Interstitial ordering on the simple cubic lattice, with a hard core, V₂, V₃ and V₄

The infinite simple cubic lattice consists of the integer points (x, y, z), with metric R² = x² + y² + z². Each site has an occupation n = 0 or 1, and H = Σ V nᵢnⱼ, counting each pair once, with couplings labelled by symmetry class. No two particles may form a pair of class 1. The particles model guest atoms in the tetrahedral holes of an fcc metal, ignoring any lower symmetry of the host.

class | R² | example | pairs per site
1 | 1 | (0,0,0) to (1,0,0) | 3
2 | 2 | (0,0,0) to (1,1,0) | 6
3 | 3 | (0,0,0) to (1,1,1) | 4
4 | 4 | (0,0,0) to (2,0,0) | 3

Bound the least energy per site E₀ at each filling θ from 0 to close packing, for (V₂, V₃, V₄) = (12, 5, −3), (4, −1, −1), (3, 1, 2), (8, −3, 3) and (5, −1, 4).

With spatial averages θ = ⟨n⟩ and P = ⟨nᵢnⱼ⟩, the energy per site is E = 6V₂P₂ + 4V₃P₃ + 3V₄P₄. An inequality that holds in every state of a small cluster can be averaged over all the cluster's symmetry images. That makes it a linear constraint on these moments in any configuration, periodic or not. Below, a, b, c, … are the values on a cluster's sites, in order, and brackets give the classes of their pairs. Coexisting domains of two structures attain the chord between their points (θ, E). Kanamori's method proves a chord to be E₀ by writing E minus the chord as a sum of nonnegative terms.

For (12, 5, −3), E = 72P₂ + 20P₃ − 9P₄. A search of periodic cells suggests these structures, with moments (θ, P₂, P₃, P₄):
I: the empty lattice; (0, 0, 0, 0); E = 0
II: particles only at (0,0,0), with periods (2,0,0), (0,2,0), (0,0,2) (8-site cell); (1/8, 0, 0, 1/8); E = −9/8
III: particles only at (0,0,0), with periods (1,1,1), (1,−1,1), (−1,1,1) (4-site cell); (1/4, 0, 1/4, 1/4); E = 11/4
IV: particles only at (0,0,0), (1,1,0), (1,0,1), with periods (2,0,0), (0,2,0), (0,0,2) (8-site cell); (3/8, 1/4, 0, 3/8); E = 117/8
V: particles only where x + y + z ≡ 0 mod 2 (2-site cell); (1/2, 1/2, 0, 1/2); E = 63/2

On the pair a (0,0,0), b (2,0,0) [in class 4], L₁ = ⟨b(1−a)⟩ = θ − P₄ ≥ 0.
Chord I–II is exact, as E + 9θ = 9L₁ + 72P₂ + 20P₃ ≥ 0.
On the cube a (0,0,0), b (1,0,0), c (0,1,0), d (1,1,0), e (0,0,1), f (1,0,1), g (0,1,1), k (1,1,1) [ab, ac, ae, bd, bf, cd, cg, dk, ef, eg, fk, gk excluded; ad, af, ag, bc, be, bk, ce, ck, df, dg, ek, fg in class 2; ak, bg, cf, de in 3], the integer N = a+b+c+d+e+f+g+k has ⟨N⟩ = 8θ and ⟨N²⟩ = 8θ + 24P₂ + 8P₃, so (N−1)(N−2) ≥ 0 gives L₂ = 1 − 8θ + 12P₂ + 4P₃ ≥ 0.
Chord II–III is exact, as E − (31θ − 5) = 9L₁ + 5L₂ + 12P₂ ≥ 0.
On the square a (0,0,0), b (1,0,0), c (0,1,0), d (1,1,0) [ab, ac, bd, cd excluded; ad, bc in 2], N = a+b+c+d has ⟨N⟩ = 4θ and ⟨N²⟩ = 4θ + 4P₂, so (N−1)(N−2) ≥ 0 gives L₃ = 1 − 4θ + 2P₂ ≥ 0.
On the sites of L₂, N = a+b+c+d+e+f+g+k has ⟨N⟩ = 8θ and ⟨N²⟩ = 8θ + 24P₂ + 8P₃, so (N−2)(N−3) ≥ 0 gives L₄ = 3 − 16θ + 12P₂ + 4P₃ ≥ 0.
Chord III–IV is exact, as E − (95θ − 21) = 9L₁ + 6L₃ + 5L₄ ≥ 0.
Chord IV–V is exact, as E − (135θ − 36) = 9L₁ + 36L₃ + 20P₃ ≥ 0.
On (0,0,0), (1,0,0) [excluded], L₅ = ⟨(1−a)(1−b)⟩ = 1 − 2θ ≥ 0.
Also 1/2 − θ = (1/2)L₅, so V is close-packed.

So at chemical potential μ the ground state has θ = 1/8 for −9 < μ < 31, θ = 1/4 for 31 < μ < 95 and θ = 3/8 for 95 < μ < 135. A linear program at fixed θ also bounds E₀, starting from the range that the one-site moment leaves each term alone (Fréchet's inequalities). The table gives its bound at the θ of II, III, IV and V as larger clusters are admitted, and the worst gap there, relative to |E| = 63/2 of V.

θ | 1/8 | 1/4 | 3/8 | 1/2 | gap
each term alone (Fréchet) | −9/8 | −9/4 | −27/8 | −9/2 | 114%
plus L on ≤ 2 sites | −9/8 | −9/4 | −27/8 | −9/2 | 114%
plus L on ≤ 4 sites | −9/8 | −9/4 | 117/8 | 63/2 | 16%
plus L on ≤ 8 sites | −9/8 | 11/4 | 117/8 | 63/2 | 0

For (4, −1, −1), E = 24P₂ − 4P₃ − 3P₄. The candidates are:
I: θ = 0, E = 0
III: θ = 1/4, E = −7/4
V: θ = 1/2, E = 21/2

On (0,0,0), (1,1,0), (0,0,1) [ac excluded; ab in 2; bc in 3], (a−b+c)(a−b+c−1) ≥ 0 gives L₆ = θ − P₂ − P₃ ≥ 0.
Chord I–III is exact, as E + 7θ = 3L₁ + 4L₆ + 28P₂ ≥ 0.
Chord III–V is exact, as E − (49θ − 14) = 3L₁ + 14L₃ + 4L₆ ≥ 0.
So θ = 1/4 for −7 < μ < 49. At θ = 1/2 the linear program's bound, with Fréchet's inequalities always kept, drops from 21/2 to 7 without L₃ and 17/2 without L₆. No other single L matters there.

For (3, 1, 2), E = 18P₂ + 4P₃ + 6P₄. The candidates are:
I: θ = 0, E = 0
VI: particles only where 4x − y − 2z ≡ 0 mod 9 (9-site cell); (1/9, 0, 0, 0); E = 0
VII: particles only where 3x + y + 2z ≡ 0 mod 7 (7-site cell); (1/7, 0, 1/28, 0); E = 1/7
VIII: particles only at (0,0,0), (2,1,0), (1,2,0), (1,0,1), (3,1,1), (0,2,1), (1,1,2), (0,1,3), with periods (2,2,2), (2,−2,2), (−2,2,2) (32-site cell); (1/4, 1/16, 1/16, 0); E = 11/8
IX: particles only where x + y − z ≡ 0 mod 3 (3-site cell); (1/3, 1/6, 1/12, 0); E = 10/3
V: θ = 1/2, E = 12

Chord I–VI is exact, as E = 18P₂ + 4P₃ + 6P₄ ≥ 0.
On a (0,0,−1), b (1,0,−1), c (0,−1,0), d (1,−1,0), e (0,0,0), f (1,0,0), g (2,0,0), k (0,1,0), l (1,1,0), m (0,0,1), o (1,0,1), add these lines, whose means follow the arrows:
  g − (a + b + c + d + e + f + k + l + m + o) → −9θ
  2(ac + ak + cm + km) + af + bd + be + bl + cf + de + do + el + eo + fk + fm + lo → 20P₂
  ad + al + bc + bk + co + dm + ko + lm → 8P₃
  2(am + ck) + bo + dl − eg → 5P₄
  ao + bm + cl + dk − (ag + cg + gk + gm) → 0, in a further class 5, with R² = 5
Over 210 allowed states the least sum is −1, so L₇ = 1 − 9θ + 20P₂ + 8P₃ + 5P₄ ≥ 0.
Chord VI–VII is exact, as E − ((9/2)θ − 1/2) = (1/2)L₇ + 8P₂ + (7/2)P₄ ≥ 0.
On the centred octahedron a (0,0,−1), b (0,−1,0), c (−1,0,0), d (0,0,0), e (1,0,0), f (0,1,0), g (0,0,1) [ad, bd, cd, de, df, dg excluded; ab, ac, ae, af, bc, be, bg, cf, cg, ef, eg, fg in 2; ag, bf, ce in 4], N = a+b+c+d+e+f+g has ⟨N⟩ = 7θ and ⟨N²⟩ = 7θ + 24P₂ + 6P₄, so (N−1)(N−2) ≥ 0 gives L₈ = 1 − 7θ + 12P₂ + 3P₄ ≥ 0.
Chord VII–VIII is exact, as E − ((23/2)θ − 3/2) = L₂ + (1/2)L₈ + (9/2)P₄ ≥ 0.
On the sites of L₈, N = a+b+c+2d+e+f+g has ⟨N⟩ = 8θ and ⟨N²⟩ = 10θ + 24P₂ + 6P₄, so (N−2)(N−3) ≥ 0 gives L₉ = 1 − 5θ + 4P₂ + P₄ ≥ 0.
Chord VIII–IX is exact, as E − ((47/2)θ − 9/2) = L₄ + (3/2)L₉ + (9/2)P₄ ≥ 0.
On (0,0,0), (2,0,0), (1,1,0) [ac, bc in 2; ab in 4], (a+b−c)(a+b−c−1) ≥ 0 gives L₁₀ = θ − 2P₂ + P₄ ≥ 0.
On the tetrahedron a (−1,0,0), b (1,0,0), c (0,−1,1), d (0,1,1) [ac, ad, bc, bd in 3; ab, cd in 4], N = a+b+c+d has ⟨N⟩ = 4θ and ⟨N²⟩ = 4θ + 8P₃ + 4P₄, so (N−1)(N−2) ≥ 0 gives L₁₁ = 1 − 4θ + 4P₃ + 2P₄ ≥ 0.
Chord IX–V is exact, as E − (52θ − 14) = 13L₃ + 4L₁₀ + L₁₁ ≥ 0.
So θ = 1/9 for 0 < μ < 9/2, θ = 1/7 for 9/2 < μ < 23/2, θ = 1/4 for 23/2 < μ < 47/2 and θ = 1/3 for 47/2 < μ < 52. At θ = 1/2 the linear program's bound drops from 12 to 35/4 without L₃. No other single L matters there.

For (8, −3, 3), E = 48P₂ − 12P₃ + 9P₄. The candidates are:
I: θ = 0, E = 0
X: particles only at (0,0,0), (1,1,3), with periods (2,2,0), (2,0,2), (0,2,2) (16-site cell); (1/8, 0, 1/16, 0); E = −3/4
III: θ = 1/4, E = −3/4
IX: θ = 1/3, E = 7
V: θ = 1/2, E = 57/2

On a (−1,0,0), b (0,0,0), c (1,0,0), d (0,1,1) [ab, bc excluded; bd in 2; ad, cd in 3; ac in 4], N = a+b+c−d has ⟨N⟩ = 2θ and ⟨N²⟩ = 4θ − 2P₂ − 4P₃ + 2P₄, so N(N−1) ≥ 0 gives L₁₂ = θ − P₂ − 2P₃ + P₄ ≥ 0.
Chord I–X is exact, as E + 6θ = 6L₁₂ + 54P₂ + 3P₄ ≥ 0.
On a (0,0,−1), b (1,0,−1), c (0,1,−1), d (1,1,−1), e (0,−1,0), f (1,−1,0), g (−1,0,0), k (0,0,0), l (1,0,0), m (2,0,0), o (−1,1,0), p (0,1,0), r (1,1,0), s (2,1,0), t (0,2,0), u (1,2,0), v (0,0,1), w (1,0,1), β (0,1,1), γ (1,1,1), add:
  −2(k + l + p + r) → −8θ
  2(kr + lp) + ae + ag + al + ap + bf + bk + bm + br + ck + co + cr + ct + dl + dp + ds + du + eg + ev + fm + fw + gv + kw + kβ + lv + lγ + mw + ot + oβ + pv + pγ + rw + rβ + su + sγ + tβ + uγ → 40P₂
  −(af + ao + be + bs + cg + cu + dm + dt + ew + fv + gβ + mγ + ov + sw + tγ + uβ) → −16P₃
  2(av + bw + cβ + dγ) + ep + fr + gl + km + kt + lu + or + ps → 16P₄
Over 8,081 allowed states the least sum is −2, so L₁₃ = 1 − 4θ + 20P₂ − 8P₃ + 8P₄ ≥ 0.
Chord X–III is exact, as E + 3/4 = 3L₁₂ + (3/4)L₁₃ + 36P₂ ≥ 0.
Chord III–IX is exact, as E − (93θ − 24) = 21L₃ + 3L₉ + 6L₁₂ ≥ 0.
On a (−1,0,0), b (0,0,0), c (1,0,0), d (0,1,0), e (0,1,1) [ab, bc, bd, de excluded; ad, be, cd in 2; ae, ce in 3; ac in 4], N = a+b+c−d−e has ⟨N⟩ = θ and ⟨N²⟩ = 5θ − 6P₂ − 4P₃ + 2P₄, so N(N−1) ≥ 0 gives L₁₄ = 2θ − 3P₂ − 2P₃ + P₄ ≥ 0.
Chord IX–V is exact, as E − (129θ − 36) = (141/4)L₃ + (3/4)L₁₁ + (15/2)L₁₄ ≥ 0.
So θ = 1/8 for −6 < μ < 0, θ = 1/4 for 0 < μ < 93 and θ = 1/3 for 93 < μ < 129. At θ = 1/2 the linear program's bound drops from 57/2 to 159/8 without L₃. No other single L matters there.

For (5, −1, 4), E = 30P₂ − 4P₃ + 12P₄. The candidates are:
I: θ = 0, E = 0
X: θ = 1/8, E = −1/4
VII: θ = 1/7, E = −1/7
XI: particles only at (0,0,0), (2,1,1), with periods (1,0,2), (−1,2,0), (2,2,0) (12-site cell); (1/6, 1/72, 1/16, 0); E = 1/6
VIII: θ = 1/4, E = 13/8
IX: θ = 1/3, E = 14/3
V: θ = 1/2, E = 21

Chord I–X is exact, as E + 2θ = 2L₁₂ + 32P₂ + 10P₄ ≥ 0.
On a cluster of 20 sites, optimized weights (not listed), checked on all 21,263 allowed states, give L₁₅ = 2 − 12θ + 38P₂ − 8P₃ + 15P₄ ≥ 0.
Chord X–VII is exact, as E − (6θ − 1) = (1/2)L₁₅ + 11P₂ + (9/2)P₄ ≥ 0.
On a (0,−1,−1), b (−1,0,−1), c (0,0,−1), d (1,0,−1), e (0,1,−1), f (0,−1,0), g (1,−1,0), k (−1,0,0), l (0,0,0), m (1,0,0), o (2,0,0), p (−1,1,0), r (0,1,0), s (1,1,0), t (0,2,0), u (0,−1,1), v (−1,0,1), w (0,0,1), β (1,0,1), γ (0,1,1), add:
  −(m + o + r + t) − 2l → −6θ
  ag + bp + cf + ck + do + et + fm + fw + gl + go + gu + kr + kw + lp + os + oβ + pt + pv + st + tγ → 20P₂
  −(ak + bf + cg + cp + df + dr + ek + em + fv + fβ + gw + ku + kγ + mγ + pw + rβ) − 2(cs + sw) → −20P₃
  2(cw + fr + gs + km + ps) + ae + au + bd + bv + dβ + eγ + lo + lt + uγ + vβ → 20P₄
  gr + mp − (fp + gk) → 0, in class 5
  ao + bt + ou + tv − (ap + bg + gv + pu) → 0, in a further class 6, with R² = 6
Over 21,263 allowed states the least sum is −2, so L₁₆ = 1 − 3θ + 10P₂ − 10P₃ + 10P₄ ≥ 0.
Chord VII–XI is not proved: E − (13θ − 159/79) = (87/79)L₈ + (101/237)L₁₅ + (14/237)L₁₆ + (406/237)P₄ ≥ 0 falls 1/79 short, at moments (13/79, 1/79, 5/79, 0) for which no structure was found.
On a (1,1,−1), b (0,0,0), c (1,0,0), d (2,0,0), e (0,1,0), f (1,1,0), g (2,1,0), k (0,2,0), l (1,2,0), m (2,2,0), o (1,1,1), add:
  a + o − (c + e + f + g + l) → −3θ
  ce + cg + el + gl → 4P₂
  −(ab + ad + ak + am + bo + do + ko + mo) → −8P₃
  ao + bd + bk + cl + dm + eg + km → 7P₄
Over 204 allowed states the least sum is −1, so L₁₇ = 1 − 3θ + 4P₂ − 8P₃ + 7P₄ ≥ 0.
Chord XI–VIII is not proved: E − ((35/2)θ − 61/22) = (101/44)L₈ + (1/11)L₁₆ + (17/44)L₁₇ + (3/2)P₄ ≥ 0 falls 1/44 short, at moments (2/11, 1/44, 3/44, 0) for which no structure was found.
Chord VIII–IX is exact, as E − ((73/2)θ − 15/2) = 2L₄ + (3/2)L₁₇ + (3/2)P₄ ≥ 0.
Chord IX–V is exact, as E − (98θ − 28) = (51/2)L₃ + (5/2)L₁₁ + 7L₁₄ ≥ 0.
So θ = 1/8 for −2 < μ < 6 and θ = 1/3 for 73/2 < μ < 98. This leaves out the structures next to an unproved chord. At θ = 1/2 the linear program's bound drops from 21 to 61/4 without L₃. No other single L matters there.

The searches whose results were kept took 3 s.